Ising tetrahedron of four spins with a uniform cavity mode

With Pauli matrices X, Y, Z, and no cut-off on the quanta, whose energy is the unit,
H = h + a†a + gV(a + a†), g = 0.5,
h = X₁ + X₂ + X₃ + X₄ + 0.25(Z₁Z₂ + Z₁Z₃ + Z₁Z₄ + Z₂Z₃ + Z₂Z₄ + Z₃Z₄),
V = Z₁ + Z₂ + Z₃ + Z₄.
Enclose the lowest energy E.

Bounds are rounded outwards (lower ones down, upper ones up). Gaps come from the printed numbers.

h has the lowest level −4.075. With |A|² = A†A, dropping |a + gV|² leaves h − 0.25V² ≥ −5.122, where
V² = 4 + 2(Z₁Z₂ + Z₁Z₃ + Z₁Z₄ + Z₂Z₃ + Z₂Z₄ + Z₃Z₄).
The bound ignores the commutators
C = [h, V] = −2i(Y₁ + Y₂ + Y₃ + Y₄),
D = [V, C] = −4(X₁ + X₂ + X₃ + X₄),
C†C = 16 + 8(Y₁Y₂ + Y₁Y₃ + Y₁Y₄ + Y₂Y₃ + Y₂Y₄ + Y₃Y₄).

Eigenstates have ⟨[H, Va]⟩ = ⟨(C − V)a − gV²⟩ = 0. Adding cg times this and its adjoint turns the square into |a + g(1 − c)V − gcC|², and leaves h − g²[(1 + c²)V² − c(1 − c)D + c²C†C]. Its lowest level, a lower bound on E for any c, is at least −4.723 at c = 0.15, −4.667 at 0.2, −4.650 at 0.25, −4.671 at 0.3 and −5.271 at 0.4 (near the best of eleven values tried, 10 ms in all). For c = 0.25 the operator is
h − 0.265625V² + 0.046875D − 0.015625C†C = −1.3125 + 0.8125(X₁ + X₂ + X₃ + X₄) − 0.125(Y₁Y₂ + Y₁Y₃ + Y₁Y₄ + Y₂Y₃ + Y₂Y₄ + Y₃Y₄) − 0.28125(Z₁Z₂ + Z₁Z₃ + Z₁Z₄ + Z₂Z₃ + Z₂Z₄ + Z₃Z₄).

The adiabatic bound works with the coordinate q = (a + a†)/2 instead. The zero-point energy of an oscillator of frequency κ gives a†a ≥ (1 − κ²)q² − (1 − κ)/2, and what is left can be minimized at each q. The lowest level of h + qV is concave in q, so it lies above its chords, and its slope is at most 4 in size. At q = 0, ±0.4, …, ±2.4 it is at least −4.075, −4.249, −4.757, −5.567, −6.62, −7.848, −9.192. With κ = 0.15 the worst piece is −3.137 − 2.025q + 0.9775q² − 0.425, at q ≈ 1.036, so E ≥ −4.611. A finer and wider grid gives −4.586 at κ = 0.15, and a coherent state at q = 1.1 gives E ≤ −4.128.

Ritz gives −4.275 with 1 quantum, −4.348 with 2, −4.410 with 4 and −4.43313 with 8. From below, E ≥ x if every 16×16 pivot Fₙ = h + n − x − (n + 1)g²VFₙ₊₁⁻¹V is positive, where a completed square shows Fₙ ≥ n/2 for large n. With that and Ritz at 28 quanta, E is in [−4.4337934, −4.4337933] (70 ms). Relative to the shift from h's level (≈ 0.359) the gaps are 192% (square), 60% (commutator) and 42% (adiabatic).

uncertified means | h | V² | D | C†C
lowest level at c = 0 | −3.57 | 6.21 | 15.38 | 9.60
at c = 0.25 | −3.49 | 6.53 | 15.21 | 9.01
Ritz state, with ⟨a†a⟩ ≈ 0.62 | −3.36 | 5.60 | 14.24 | 19.24

As g varies, with the lower bounds on the left:
g | square | commutator (c) | adiabatic (κ) | E | coherent state
0.125 | −4.122 | −4.097 (0.2) | −4.095 (0.96) | [−4.088, −4.087] | −4.074
0.25 | −4.271 | −4.168 (0.2) | −4.150 (0.85) | [−4.129, −4.128] | −4.074
0.375 | −4.565 | −4.316 (0.2) | −4.276 (0.6) | [−4.215, −4.214] | −4.074
0.5 | −5.122 | −4.650 (0.25) | −4.586 (0.15) | [−4.434, −4.433] | −4.128
0.75 | −8.371 | −8.177 (0.1) | −8.530 (0.05) | [−8.055, −8.054] | −8.033
1 | −14.898 | −14.833 (0.05) | −15.276 (0) | [−14.782, −14.781] | −14.774